Finite-size gap criteria for a 4-state chain with a matrix-product ground state

On an infinite chain with the states |0⟩, |1⟩, |2⟩, |3⟩, Ω has amplitudes ⋯A(s₁)A(s₂)⋯, where
A(0) = [[2,1], [2,1]]
A(1) = [[1,1], [0,1]]
A(2) = [[1,0], [1,2]]
A(3) = [[1,1], [1,1]]
In H = Σhᵢ, each h projects 2 adjacent sites on the kernel of their density matrix in Ω. Bound the bulk gap Δ.

All bounds are rounded outwards (lower ones down, upper ones up). The percentage width comes from the printed bounds, as does the percentage after “at least”, which is rounded down.

The entries of A(s₁)A(s₂) give the 2-site states that occur in Ω:
(1,1): 6|00⟩ + 2|01⟩ + 3|02⟩ + 3|03⟩ + 4|10⟩ + |11⟩ + 2|12⟩ + 2|13⟩ + 2|20⟩ + |21⟩ + |22⟩ + |23⟩ + 4|30⟩ + |31⟩ + 2|32⟩ + 2|33⟩
(1,2): 3|00⟩ + 3|01⟩ + 2|02⟩ + 3|03⟩ + 2|10⟩ + 2|11⟩ + 2|12⟩ + 2|13⟩ + |20⟩ + |21⟩ + |23⟩ + 2|30⟩ + 2|31⟩ + 2|32⟩ + 2|33⟩
(2,1): 6|00⟩ + 2|01⟩ + 3|02⟩ + 3|03⟩ + 2|10⟩ + |12⟩ + |13⟩ + 6|20⟩ + |21⟩ + 3|22⟩ + 3|23⟩ + 4|30⟩ + |31⟩ + 2|32⟩ + 2|33⟩
(2,2): 3|00⟩ + 3|01⟩ + 2|02⟩ + 3|03⟩ + |10⟩ + |11⟩ + 2|12⟩ + |13⟩ + 3|20⟩ + 3|21⟩ + 4|22⟩ + 3|23⟩ + 2|30⟩ + 2|31⟩ + 2|32⟩ + 2|33⟩
They span 4 of 16 dimensions. Products of length 1 span all 2×2 matrices and 2 sites have exactly 4 zero-energy states. So on any longer stretch those differ only by their end indices, and Ω is the infinite chain's only one. The range of h is the orthogonal complement, spanned by these vectors:
|32⟩ − |33⟩
|00⟩ − |03⟩ − |30⟩ + |31⟩
|01⟩ + |02⟩ − |03⟩ − |32⟩
|01⟩ − |03⟩ − |31⟩ + |32⟩
|02⟩ − |30⟩ − |31⟩ + |32⟩
|11⟩ − |13⟩ − |31⟩ + |32⟩
|21⟩ − |22⟩ + |23⟩ − |31⟩
|00⟩ − |02⟩ + |03⟩ − |30⟩ − |32⟩
|01⟩ − |11⟩ − |13⟩ − |23⟩ + |32⟩
|10⟩ − |11⟩ − |12⟩ − |30⟩ + |31⟩ + |32⟩
|10⟩ + |12⟩ − |13⟩ − |21⟩ + |23⟩ − |30⟩
|01⟩ + |02⟩ − |10⟩ − |11⟩ − |12⟩ − |20⟩ + |30⟩

H² is H plus anticommutators, and only those of overlapping terms can be negative. Projectors obey {h₁,h₂} ≥ −c(h₁ + h₂), where c² is the largest eigenvalue x < 1 of h₁h₂. Its distinct blocks with such an x above 0:
On the 64 states connected to |000⟩ h₁ and h₂ have ranks 48 and 48; x = 0.405
So c ≤ 0.637: H² ≥ (1 − 2c)H has coefficient −0.274 and fails.

Finite-size criteria. Let εₘ be the least nonzero level of m consecutive terms. Here ε₄ ≥ 0.3717, so for weights wⱼ the translates of (Σwⱼhⱼ)² sum to at least ε₄(Σwⱼ)²H/4, by Cauchy–Schwarz. That sum counts the products of terms n apart with weight qₙ = Σwⱼwⱼ₊ₙ. Compared with q₁H², it lacks only products of commuting terms, which are ≥ 0, and h² = h bounds its excess.
Knabe's flat weights: w = (1, 1, 1, 1), q = (4, 3, 2, 1), so 3H² + H ≥ (4²/4)·0.3717H, and Δ ≥ 0.162.
Gosset and Mozgunov's j(m + 1 − j): w = (2, 3, 3, 2), q = (26, 21, 12, 4), so 21H² + 5H ≥ (10²/4)·0.3717H, and Δ ≥ 0.204.

The transfer map E(X) = ΣA(s)XA(s)ᵀ is [[7,4,4,3], [6,6,3,3], [6,3,6,3], [6,5,5,7]] on X₁₁,X₁₂,X₂₁,X₂₂. From (x − 1)(x − 3)²(x − 19) = 0 its top eigenvalue is λ = 19, with left eigenvector L = [[10,7], [7,6]] and right R = [[3,3], [3,4]]. The next in modulus is 3, so the correlation length is 0.542.

One site has density matrix [[840,453,530,570], [453,252,287,312], [530,287,342,362], [570,312,362,390]]/1824. A single mode Σₓe^(ikx)(Oₓ − ⟨O⟩)Ω is orthogonal to Ω, so Δ is at most its energy f/S, where f and S are the Fourier sums over all x of ⟨O₀†HOₓ⟩ and of the connected Cₓ = ⟨O₀†Oₓ⟩. Cₓ and S come from unrounded values. The 9 best distinct bounds from the |s⟩⟨t|, with k the best multiple of π/2 or π/3 for each O:
O | ⟨O⟩ | C₀, C₁, C₂ | f | k | S | Δ ≤
|0⟩⟨0| | 35/76 | 0.248, 35/5776, 0.000957 | 0.290 − 0.0480 cos k | 0 | 0.263 | 0.921
|0⟩⟨1| | 151/608 | 0.0765, 0.00342, 0.000697 | 0.0885 − 0.0169 cos k | 0 | 0.0850 | 0.843
|0⟩⟨2| | 265/912 | 0.103, −0.00848, −0.00141 | 0.1207 − 0.04543 cos k | 0 | 0.08274 | 0.910
|0⟩⟨3| | 5/16 | 565/4864, 5/4864, 15/92416 | 0.1349 − 0.03106 cos k | 0 | 0.1186 | 0.876
|1⟩⟨2| | 0.157 | 0.163, 0.00496, 0.000703 | 0.1836 − 0.02193 cos k | 0 | 0.1743 | 0.928
|2⟩⟨0| | 265/912 | 0.376, −0.00848, −0.00141 | 0.4238 − 0.1026 cos k | 0 | 0.3558 | 0.903
|2⟩⟨1| | 0.157 | 0.113, 0.00496, 0.000703 | 0.1209 − 0.02016 cos k | 0 | 0.1250 | 0.806
|2⟩⟨2| | 3/16 | 39/256, 0.00241, 0.000326 | 0.1627 − 0.03373 cos k | 0 | 0.1579 | 0.817
|2⟩⟨3| | 181/912 | 0.174, 0.00262, 0.000322 | 0.1889 − 0.03847 cos k | 0 | 0.1804 | 0.834
Optimizing a plane wave of one tensor B that replaces the A's on 1, 2, 3, 4 sites (12, 48, 192, 768 parameters, 3 s) gives Δ ≤ 0.559, 0.557, 0.550, 0.549 at k = 0.

The lower bounds from each length follow. A semidefinite program also finds a γ for which H² − γH splits into positive m-term pieces and positive distant products, so Δ ≥ γ.
m | largest matrix | εₘ ≥ | Knabe | Gosset–Mozgunov | unknowns in the program | γ | seconds
2 | 64 | 0.3637 | none | none | 78 | 0.155 | 0.05
3 | 256 | 0.3370 | 0.0055 | 0.0513 | 1830 | 0.448 | 5
4 | 1024 | 0.3717 | 0.162 | 0.204 | – | not run | 0.9

So 0.448 ≤ Δ ≤ 0.549, a width of 18% of the upper bound. The level ε₄ ≤ 0.3718, with 18, 41, 31, 10% of its energy on successive terms, lies at least 17% below Δ: the ends put it inside the bulk gap.

Multiplying A(1) by t and rebuilding h gives these brackets, from γ on 3 terms and B on 3 sites:
t | correlation length | Δ
1/3 | 0.549 | 0.235 to 0.363
1/2 | 0.547 | 0.286 to 0.407
1 | 0.542 | 0.448 to 0.550
2 | 0.679 | 0.251 to 0.253
3 | 0.834 | 0.114 to 0.117